A conformal image of the disc, of degree 7

The region is the image of |z| < 1 under f = z + z²/8 − z³/24 − z⁵/40 − 3z⁷/56. Bound the lowest eigenvalue λ of the continuum −∇² with a hard wall.

Bounds are rounded outwards (lower ones down, upper ones up). Gaps and percentages come from the printed bounds.

Here f′ = 1 + z/4 − z²/8 − z⁴/8 − 3z⁶/8, and 1/4 + 1/8 + 1/8 + 3/8 ≤ 1, so Re f′ > 0 and f is one-to-one. Pulled back to the disc, with z = r exp(iθ), the problem is −∇²ψ = λ|f′|²ψ. The area is π(1 + 1/32 + 1/192 + 1/320 + 9/448) ≤ 1.05968π, so with j = 2.4048255…, Faber–Krahn gives λ ≥ j²/1.05968 ≥ 5.457. The trial state 1 − r² gives λ ≤ 1/(1/6 + 1/384 + 1/3840 + 1/13440 + 1/3584) ≤ 5.887. The torsion function solves −∇²w₁ = |f′|² term by term:

source | term of w₁ | ∫source×w₁/π
1 | (1 − r²)/4 | 0.128688
r²/16 | (1 − r⁴)/256 | 0.002694
r⁴/64 | (1 − r⁶)/2304 | 0.000338
r⁸/64 | (1 − r¹⁰)/6400 | 0.000136
9r¹²/64 | 9(1 − r¹⁴)/12544 | 0.000656
r/2 × cos θ | (r − r³)/16 × cos θ | 5/2048
−r³/16 × cos θ | −(r − r⁵)/384 × cos θ | −0.000152
−r²/4 × cos 2θ | −(r² − r⁴)/48 × cos 2θ | 0.000189
r⁶/32 × cos 2θ | (r² − r⁸)/1920 × cos 2θ | −0.000009
3r¹⁰/32 × cos 2θ | 3(r² − r¹²)/4480 × cos 2θ | −0.000015
−r⁵/16 × cos 3θ | −(r³ − r⁷)/640 × cos 3θ | 0.000003
−r⁴/4 × cos 4θ | −(r⁴ − r⁶)/80 × cos 4θ | 0.000042
3r⁸/32 × cos 4θ | (r⁴ − r¹⁰)/896 × cos 4θ | −0.000008
−3r⁷/16 × cos 5θ | −3(r⁵ − r⁹)/896 × cos 5θ | 0.000010
−3r⁶/4 × cos 6θ | −3(r⁶ − r⁸)/112 × cos 6θ | 0.000179

The last column adds up to m₁ ≤ 0.13520. The disc with the same torsional rigidity πm₁ has a lower level (Kohler-Jobin), so λ ≥ j²/√(8m₁) ≥ 5.5607. Iterate −∇²wₙ₊₁ = |f′|²wₙ exactly, with mₙ = ∫|f′|²wₙ/π and m₀ = area/π. Then wₙ has the energy m₂ₙ₋₁/m₂ₙ, an upper bound, and the variance m₂ₙ₋₂/m₂ₙ − (m₂ₙ₋₁/m₂ₙ)². From below, Payne–Rayner's (∫ψ)² ≥ (4π/λ)∫ψ² gives λ²ⁿ⁺¹ ≥ 4/m₂ₙ, and Temple can use λ₂ ≥ 10.9, twice Faber–Krahn's bound (Krahn–Szegő).

n | m₂ₙ₋₁ | m₂ₙ | variance | Payne–Rayner | Temple | upper | Temple's gap/upper | time so far
1 | 0.1351920 | 0.02320976 | 11.73 | 5.5649 | 3.513 | 5.825 | 40% | 3 ms
2 | 0.004115627 | 0.0007336573 | 0.167 | 5.5887 | 5.578 | 5.610 | 0.57% | 30 ms
3 | 0.0001309087 | 2.336272×10⁻⁵ | 0.0058 | 5.5930 | 5.6022 | 5.60332 | 0.020% | 90 ms

The best mixtures of the first two, three and four iterates put λ in [5.589, 5.605], [5.603027, 5.603072] and [5.603068, 5.603069]. Against the last upper bound, Faber–Krahn is 2.6% too low, and Kohler-Jobin 0.76%.